The mixture A₄B₂ in a three-dimensional trap, with Gaussian forces

Four bosons A of mass 6 and two bosons B of mass 1 move in ℝ³, each with p²/2m + ½mx² (ħ = ω = 1). A pair at distance r has V = −0.5 exp(−r²/2.25) for AA, V = −2 exp(−r²/2.25) for AB and V = −exp(−r²/2.25) for BB. E is the ground-state energy.

Bounds, including those on the pairs' levels, are rounded outwards (lower ones down, upper ones up). The gap and percentages come from the printed numbers.

The total mass is 24 + 2 = 26. Post's identity makes H − 3/2 a sum of pair terms ½wp² + ½kr² + V, with k = mm′/26 and w = (m + m′)²/(26mm′). Bazley's projection certifies their levels.
pair | number | k | w | √(wk) | first order | level ≥
AA | 6 | 18/13 | 2/13 | 0.4615 | 0.6923 − 0.4064 | 0.2817
AB | 8 | 3/13 | 49/156 | 0.2692 | 0.4038 − 1.0688 | −0.9247
BB | 1 | 1/26 | 2/13 | 0.07692 | 0.1154 − 0.3852 | −0.4966
So E ≥ 1.5 + 6 × 0.2817 − 8 × 0.9247 − 0.4966 = −4.7040.

The internal kinetic energy of A₄ and B₂ can be reshared, since any normalized mix of pᵢ − P/N, pⱼ − P′/N′ and two species' relative momentum is conjugate to r, with P and P′ their total momenta. A share s from N bosons of total mass M gives like pairs w = 4s/M, and n unlike pairs √w = Σ√(s(N − 1)²/Mn) + √((M + M′)²/26MM′n). A gives 0.73 (was 12/13) to AA and 0.27 (was 1/13) to AB; B gives 0.85 (was 12/13) to AB and 0.15 (was 1/13) to BB (0.26 s to optimize).
pair | w, rounded down | √(wk) | first order | level ≥
AA | 0.73 × 1/6 ≥ 0.12166 | 0.4104 | 0.6156 − 0.4153 | 0.1963
AB | [√(0.27 × 3/64) + √(0.85 × 1/16) + √(13/192)]² ≥ 0.36384 | 0.28976 | 0.4346 − 1.0284 | −0.8522
BB | 0.15 × 2 ≥ 0.30000 | 0.1074 | 0.1611 − 0.2980 | −0.3330
Now E ≥ 1.5 + 6 × 0.1963 − 8 × 0.8522 − 0.3330 = −4.4728.

From above take exp(−½Σar²), with a = 1.6 for AA, 0.54 for AB and 0.14 for BB. A pair has ⟨r²⟩ = (3/2)R and ⟨exp(−r²/2.25)⟩ = (1 + R/2.25)^(−3/2), where R is its resistance in a network of conductances a. Modes within A have stiffness 4 × 1.6 + 2 × 0.54 = 7.48 and within B have stiffness 4 × 0.54 + 2 × 0.14 = 2.44. Energies are rounded up.
pair | R | (3/4)a(1/m + 1/m′) | (3/4)kR | ⟨V⟩ | all such pairs
AA | 2/7.48 ≈ 0.26738 | 0.40000 | 0.27767 | −0.42249 | 1.53108
AB | (3/4)/7.48 + (1/2)/2.44 + 1/4.320 ≈ 0.53667 | 0.47250 | 0.09289 | −1.45102 | −7.08504
BB | 2/2.44 ≈ 0.81967 | 0.21000 | 0.02365 | −0.62753 | −0.39388
With the centre of mass, E ≤ −4.4478.

So −4.4728 ≤ E ≤ −4.4478. The gap 0.0250 is 0.17% of the trial state's Σ|⟨V⟩| = 14.8, and resharing closed 90% of Post's. Gaussians of the unrounded widths overshoot the reshared levels by totals of 0.0008 for AA, 0.0204 for AB and 0.0036 for BB, leaving 0.0002 for the trial state's extra kinetic energy and rounding. Without the trap this state has internal energy −8.380 or less, so some of the atoms bind by themselves.

Changing only AB gives:
V for AB | A's share to AB | Post | reshared | upper
2 exp(−r²/2.25) | 0.025 | 11.084 | 11.421 | 12.510
−exp(−r²/2.25) | 0.17 | 1.010 | 1.140 | 1.161
−4 exp(−r²/2.25) | 0.43 | −17.219 | −16.610 | −16.583